Proving Temple's hypothesis for ¹A₁g, ³Eu and ¹Eu in two electrons on charges 1, 3/2, 3/2, 3/2 and 3/2 (centred square, R = 1.5 bohr)

Two electrons move in the continuum around fixed point charges: X(2), X(3), X(4) and X(5) go round a square, at a distance R from X(1) at its centre, where R = 1.5. In atomic units Ĥ = h₁ + h₂ + 1/r₁₂, with h = −∇²/2 − 1/r_X(1) − (3/2)/r_X(2) − (3/2)/r_X(3) − (3/2)/r_X(4) − (3/2)/r_X(5). Energies omit the Coulomb energy among the centres, 4·(3/2)/1.5 + 4·(9/4)/2.121 + 2·(9/4)/3 ≈ 9.743. The point group is D4h, with X(1) at (0, 0, 0) and X(2) at (1.50, 0, 0) and the others placed by symmetry. In each of the sectors ¹A₁g (totally symmetric), ³Eu (transforming like x) and ¹Eu, the levels are E₀ ≤ E₁ ≤ …, with each multiplet counted once. How much repulsion must a bound on E₁ keep for Temple's inequality to bound E₀?

Bounds are rounded outwards (lower ones and ρ down, upper ones up). Gaps and widths come from the printed numbers, and the gaps are rounded up.

For a normalized ψ of K symmetrized correlated Gaussians, λ = ⟨Ĥ⟩ is an upper bound and r = (Ĥ − λ)ψ is the residual. If λ < ρ ≤ E₁, then (Ĥ − E₀)(Ĥ − ρ) ≥ 0, which gives Temple's E₀ ≥ λ − ‖r‖²/(ρ − λ). Even with half its kinetic energy, h is certified to stay above −5.7. So with T the electrons' kinetic energy and any s > 0, Ĥ + c ≥ (T + s)/2 for c = 11.4 + s/2. Dividing the product by Ĥ + c discounts the residual's short wavelengths, and gives the weighted bound E₀ ≥ λ − μ(ρ + c)/(ρ − λ) for a certified μ ≥ 2⟨r|(T + s)⁻¹|r⟩. Both norms are rounded up far enough to cover the rounding of λ.

The states of h below −1.2 are counted by the eigenvalues above 1 of its Birman–Schwinger kernel. Expanding that in 1425 Sturmians, with a bound on the rest, shows that eigenvalue number 27 is at most 0.971, so there are only 26: 5×a₁g + 4×eu + 2×b₁g + 3×a₂u + 2×b₂g + 2×eg + b₂u + b₁u. Gaussian orbitals |i⟩ approximate those, and 2×eu + b₂g + eg + a₁g more, marked °, allow for correlation. Bounds on their residuals prove h ≥ Σ eᵢ|i⟩⟨i| − 1.2(1 − P), where P projects on all 34. These are the main ones used below, with their radius about the centre of charge, their mean inverse distance from each kind of centre (which shows where they sit) and their e:

orbital | √⟨r²⟩ | ⟨1/r_X(1)⟩ | ⟨1/r_X(2)⟩ | e
1a₁g | 1.21 | 1.22 | 0.71 | −4.454
1eu | 1.61 | 0.72 | 0.76 | −3.657
1b₁g | 1.79 | 0.63 | 0.80 | −3.150
2a₁g | 1.81 | 1.07 | 0.65 | −2.777
3a₁g | 2.4 | 0.50 | 0.44 | −2.026
2eu | 2.9 | 0.46 | 0.42 | −1.844
3eu | 2.4 | 0.51 | 0.54 | −1.782
2b₁g | 3.5 | 0.35 | 0.38 | −1.513
5eu° | 2.6 | 0.75 | 0.53 | −1.072

Without repulsion a configuration has its bare energy, the sum of its e. A state with an electron outside P is only known to lie above −4.454 − 1.2 = −5.654, a ceiling on every bound from these orbitals. Bazley's projection restores part of the repulsion: by Cauchy–Schwarz, 1/r₁₂ is at least the operator that is (Q r₁₂ Q)⁻¹ on a set Q of configurations and 0 elsewhere, so that replacement lowers every level. A bound is set either by an eigenvalue of the matrix inside Q or by something left outside. Q starts from the lowest two configurations. Each later step adds the lowest one outside if that holds the bound down, and otherwise the one that gains most at that step. The first few give a certificate: with their bare energies D on a diagonal and a rounded matrix M ≥ Q r₁₂ Q, completing squares in D + M⁻¹ − x leaves as many negative ones as there are eigenvalues below x. That is done with the exact M⁻¹ and shown rounded, without terms under 0.0005, and rounding M and x can leave it a little below the table's row for the same configurations. The conclusions use each table's last row, and not these short certificates. Each table also shows how far below λ the two bounds on E₀ fall with that ρ, rounded up.

¹A₁g has 6·7/2 (a₁g⊗a₁g) + 6·7/2 (eu⊗eu) + 2·3/2 (b₁g⊗b₁g) + 3·4/2 (a₂u⊗a₂u) + 3·4/2 (b₂g⊗b₂g) + 3·4/2 (eg⊗eg) + 1·2/2 (b₂u⊗b₂u) + 1·2/2 (b₁u⊗b₁u) = 65 configurations. With K = 128 (89 s), λ = −8.1641958, ‖r‖² = 0.0484, s = 2, c = 12.4 and μ = 7.21×10⁻⁶.

added to Q | its bare energy | ρ set by | ρ | ρ − λ | Temple gap | weighted gap
nothing |  | (1eu)² | −7.314 | 0.8501958 | 0.0570 | 0.0000432
(1a₁g)² | −4.454 − 4.454 = −8.908 | (1eu)² | −7.314 | 0.8501958 | 0.0570 | 0.0000432
(1eu)² | −3.657 − 3.657 = −7.314 | 1a₁g 2a₁g | −7.231 | 0.9331958 | 0.0519 | 0.0000400
1a₁g 2a₁g | −4.454 − 2.777 = −7.231 | Q's matrix | −6.813 | 1.3511958 | 0.0359 | 0.0000299
(2a₁g)² | −2.777 − 2.777 = −5.554 | Q's matrix | −6.796 | 1.3681958 | 0.0354 | 0.0000296
(1b₁g)² | −3.150 − 3.150 = −6.300 | Q's matrix | −6.781 | 1.3831958 | 0.0350 | 0.0000293
1eu 2eu | −3.657 − 1.844 = −5.501 | Q's matrix | −6.768 | 1.3961958 | 0.0347 | 0.0000291
all 65 |  | Q's matrix | −6.731 | 1.4331958 | 0.0338 | 0.0000286

Dropping the repulsion already gives ρ > λ. For the first three, with x = −6.814:

rows of M | rows of M⁻¹, to four decimals | diagonal of D + M⁻¹ − x
1.571  −0.437  0.445 | 0.7081  0.1203  −0.1346 | −1.3859
−0.437  2.020  −0.494 | 0.1203  0.5491  0.1146 | 0.0491
0.445  −0.494  1.900 | −0.1346  0.1146  0.5876 | 0.1706

The quadratic form is about −1.386(v₁ − 0.087v₂ + 0.097v₃)² + 0.184(v₃ + 0.560v₂)² + 0.0019v₂². Outside Q nothing is below 1a₁g 3a₁g at −6.480, so E₁ ≥ −6.814, against the table's −6.813.

³Eu has 6·6 (a₁g⊗eu) + 6·2 (eu⊗b₁g) + 6·3 (eu⊗b₂g) + 3·3 (a₂u⊗eg) + 3·1 (eg⊗b₂u) + 3·1 (eg⊗b₁u) = 81 configurations. With K = 128 (50 s), λ = −7.607669, ‖r‖² = 0.113, s = 2, c = 12.4 and μ = 3.04×10⁻⁵.

added to Q | its bare energy | ρ set by | ρ | ρ − λ | Temple gap | weighted gap
nothing |  | 1eu 1b₁g | −6.807 | 0.800669 | 0.142 | 0.000213
1a₁g 1eu | −4.454 − 3.657 = −8.111 | 1eu 1b₁g | −6.807 | 0.800669 | 0.142 | 0.000213
1eu 1b₁g | −3.657 − 3.150 = −6.807 | 1eu 2a₁g | −6.434 | 1.173669 | 0.0963 | 0.000155
1eu 2a₁g | −3.657 − 2.777 = −6.434 | Q's matrix | −6.416 | 1.191669 | 0.0949 | 0.000153
1b₁g 3eu | −3.150 − 1.782 = −4.932 | Q's matrix | −6.411 | 1.196669 | 0.0945 | 0.000153
1b₁g 2eu | −3.150 − 1.844 = −4.994 | Q's matrix | −6.407 | 1.200669 | 0.0942 | 0.000152
1b₁g 5eu° | −3.150 − 1.072 = −4.222 | Q's matrix | −6.404 | 1.203669 | 0.0939 | 0.000152
all 81 |  | Q's matrix | −6.393 | 1.214669 | 0.0931 | 0.000151

Dropping the repulsion already gives ρ > λ. For the first three, with x = −6.419:

rows of M | rows of M⁻¹, to four decimals | diagonal of D + M⁻¹ − x
2.19  −0.28  −0.49 | 0.4830  0.0438  0.0931 | −1.2090
−0.28  2.62  0.22 | 0.0438  0.3886  −0.0262 | 0.0006
−0.49  0.22  2.44 | 0.0931  −0.0262  0.4309 | 0.4159

The quadratic form is about −1.209(v₁ − 0.036v₂ − 0.077v₃)² + 0.423(v₃ − 0.054v₂)² + 0.0009v₂². Outside Q nothing is below 1a₁g 2eu at −6.298, so E₁ ≥ −6.419, against the table's −6.416.

¹Eu has 6·6 (a₁g⊗eu) + 6·2 (eu⊗b₁g) + 6·3 (eu⊗b₂g) + 3·3 (a₂u⊗eg) + 3·1 (eg⊗b₂u) + 3·1 (eg⊗b₁u) = 81 configurations. With K = 128 (50 s), λ = −7.367816, ‖r‖² = 0.107, s = 2, c = 12.4 and μ = 4.24×10⁻⁵.

added to Q | its bare energy | ρ set by | ρ | ρ − λ | Temple gap | weighted gap
nothing |  | 1eu 1b₁g | −6.807 | 0.560816 | 0.191 | 0.000423
1a₁g 1eu | −4.454 − 3.657 = −8.111 | 1eu 1b₁g | −6.807 | 0.560816 | 0.191 | 0.000423
1eu 1b₁g | −3.657 − 3.150 = −6.807 | 1eu 2a₁g | −6.434 | 0.933816 | 0.115 | 0.000271
1eu 2a₁g | −3.657 − 2.777 = −6.434 | 1a₁g 2eu | −6.298 | 1.069816 | 0.101 | 0.000242
1a₁g 2eu | −4.454 − 1.844 = −6.298 | 1a₁g 3eu | −6.236 | 1.131816 | 0.0946 | 0.000231
1a₁g 3eu | −4.454 − 1.782 = −6.236 | Q's matrix | −6.224 | 1.143816 | 0.0936 | 0.000229
1eu 2b₁g | −3.657 − 1.513 = −5.170 | Q's matrix | −6.218 | 1.149816 | 0.0931 | 0.000228
all 81 |  | Q's matrix | −6.185 | 1.182816 | 0.0905 | 0.000223

Dropping the repulsion already gives ρ > λ. For the first three, with x = −6.224:

rows of M | rows of M⁻¹, to four decimals | diagonal of D + M⁻¹ − x
1.562  −0.400  −0.005 | 0.6800  0.1550  0.0293 | −1.2070
−0.400  1.822  −0.355 | 0.1550  0.6039  0.1077 | 0.0209
−0.005  −0.355  1.997 | 0.0293  0.1077  0.5200 | 0.3100

The quadratic form is about −1.207(v₁ − 0.128v₂ − 0.024v₃)² + 0.311(v₃ + 0.359v₂)² + 0.0008v₂². Outside Q nothing is below 1a₁g 2eu at −6.298, so E₁ ≥ −6.298.

Below, E₀ is enclosed by λ and the smallest gap. Separate Ritz calculations bound E₁ from above. The width of E₀'s enclosure is given relative to the ionization energy (the ion's ground energy, from a separate trial function, less this level's upper bound: −4.453 + 8.164 = 3.711 for ¹A₁g, −4.453 + 7.607 = 3.154 for ³Eu, −4.453 + 7.367 = 2.914 for ¹Eu).

sector | leading configurations of E₀ → E₁ (uncertified) | E₀ | width | E₁ | E₁ − E₀
¹A₁g | (1a₁g)² (96%) → (1eu)² (74%) | [−8.1642244, −8.1641958] | 0.00077% | [−6.731, −6.687] | [1.433, 1.478]
³Eu | 1a₁g 1eu (99%) → 1eu 1b₁g (98%) | [−7.607820, −7.607669] | 0.0048% | [−6.393, −6.381] | [1.214, 1.227]
¹Eu | 1a₁g 1eu (95%) → 1eu 1b₁g (68%) | [−7.368039, −7.367816] | 0.0077% | [−6.185, −6.142] | [1.182, 1.227]

The second Ritz value of ψ's Gaussians, −6.372 in ³Eu and −6.133 in ¹Eu, is above E₁ and would be a false ρ. The lowest triplet is ³Eu, as the same methods give ³B₁g ≥ −7.090, ³A₂g ≥ −6.822, ³A₁g ≥ −6.715 and at least −6.687 in every other sector.